The ³F terms of d⁶ with a reversed quadrupole force: a test of Hund's first rule by pair counting

Six electrons occupy the 10 states of one l = 2 shell, without spin–orbit coupling. They interact with the Slater–Condon parameters F₂ = −3 and F₄ = 1 (F₂ = F²/49, F₄ = F⁴/441, and F⁰ is dropped). Bound E, the lowest of the two ³F terms, and compare it with the term that Hund's rules pick.

Bounds are rounded outwards (lower ones down, upper ones up). Gaps and percentages come from the printed numbers.

H = Σ V_λ n_λ, where n_λ counts the pairs of orbital angular momentum λ, and the V_λ for λ = 0, 1, … are
¹S: 14 F₂ + 126 F₄ = 84
³P: 7 F₂ − 84 F₄ = −105
¹D: −3 F₂ + 36 F₄ = 45
³F: −8 F₂ − 9 F₄ = 15
¹G: 4 F₂ + F₄ = −11
Hund's term ⁵D occurs once and contains the determinant with m = 2, …, −2 up and m = 2 down. That has n₀ = 1/5, n₁ = 18/5, n₂ = 1, n₃ = 42/5 and n₄ = 9/5, so E(⁵D) = −210.

Minimizing ⟨H⟩ over mean n_λ ≥ 0, under conditions that every state obeys, bounds E from below. Of the 15 pairs, spin 1 makes Y = n₁ + n₃ = S(S + 1)/2 + 3·6·4/8 = 10 triplets. L = 3 fixes X = 2 n₁ + 6 n₂ + 12 n₃ + 20 n₄ at 12 + 6·4·6 = 156. So E ≥ −673.0, at n₁ = 32/5, n₃ = 18/5 and n₄ = 5. The squares of the charge and spin multipoles of rank k ≤ 4 can't be negative: G_k = 6 + 2 Σ R_k n_λ ≥ 0 and G′_k = 18 + 2 (Σ_(λ odd) − 3 Σ_(λ even)) R_k n_λ ≥ 0, with the 6j symbol R_k = 5(−1)^λ{2 2 λ; 2 2 k}. The four holes form pairs too. In a channel of w = 2λ + 1 (singlet) or 3(2λ + 1) (triplet) states, reordering the operators counts h_λ = n_λ + w(1 − 2·6/10) ≥ 0 of them, so n₀ ≥ 1/5, n₁ ≥ 9/5, n₂ ≥ 1, n₃ ≥ 21/5 and n₄ ≥ 9/5. With v particles unpaired (the seniority), the quasi-spin Casimir gives n₀ = (6 − v)(6 − v)/20. The levels divide into 1 with v = 2 and 1 with v = 4, so n₀ ≤ 4/5.

Each step imposes the violated condition that raises the bound most. Only the closest runners-up are named.
1. G′₁ = 18 + (18 n₀ − 5 n₁ + 9 n₂ − 12 n₄)/3 is −38/3 there. Imposing G′₁ ≥ 0 gives E ≥ −369.0, at n₁ = 9/2, n₂ = 19/14, n₃ = 11/2 and n₄ = 51/14. In its place, G₄ (which was −3.0) would give −445.2, n₂ ≥ 1 would give −449.0 and n₃ ≥ 21/5 would give −577.0.
2. Imposing n₀ ≥ 1/5 gives E ≥ −366.0, at n₀ = 1/5, n₁ = 9/2, n₂ = 15/14, n₃ = 11/2 and n₄ = 261/70.
Now all 13 hold. The linear program's multipliers give a certificate, in which no term after the first is negative in this sector. Using Σ n_λ = 15,
H = −366 + 24 G′₁ + 15 h₀ − 6 (Y − 10) + 8 (X − 156) ≥ −366.

The best ³F vector in 4 determinants, with n_λ ≈ 0.41, 3.77, 1.29, 6.23, 3.30, gives E ≤ −245.6. Its excess of 120.4 over −366.0 comes from the certificate's terms (multiplier times value in the unrounded state), led by 24·4.88 for G′₁ (97%) and 15·0.215 for h₀ (3%). The linear program (2 ms) leaves a gap of 338% of 35.6, that vector's distance to ⁵D. For O cubic in the fermion operators, O†O + OO† ≥ 0 has no three-body part. These T1 and T2 conditions (50 ms) raise the bound to −293.4 (gap 134%).
So −83.4 ≤ E − E(⁵D) ≤ −35.6, with the lower bound from the run with T1 and T2, whose own certificate isn't printed. The trial state proves that ⁵D isn't the ground term.

Lower and upper bounds on the lowest term of each of these types, measured from ⁵D:
term | how many | linear program | + T1, T2 | at most
³P | 2 | −210.4 | −120.2 | −73.4
³D | 1 | −184.8 | −89.4 | 12.1
³F | 2 | −156.0 | −83.4 | −35.6
³G | 1 | −76.0 | −21.8 | 68.1
³H | 1 | 44.0 | 64.8 | 108.1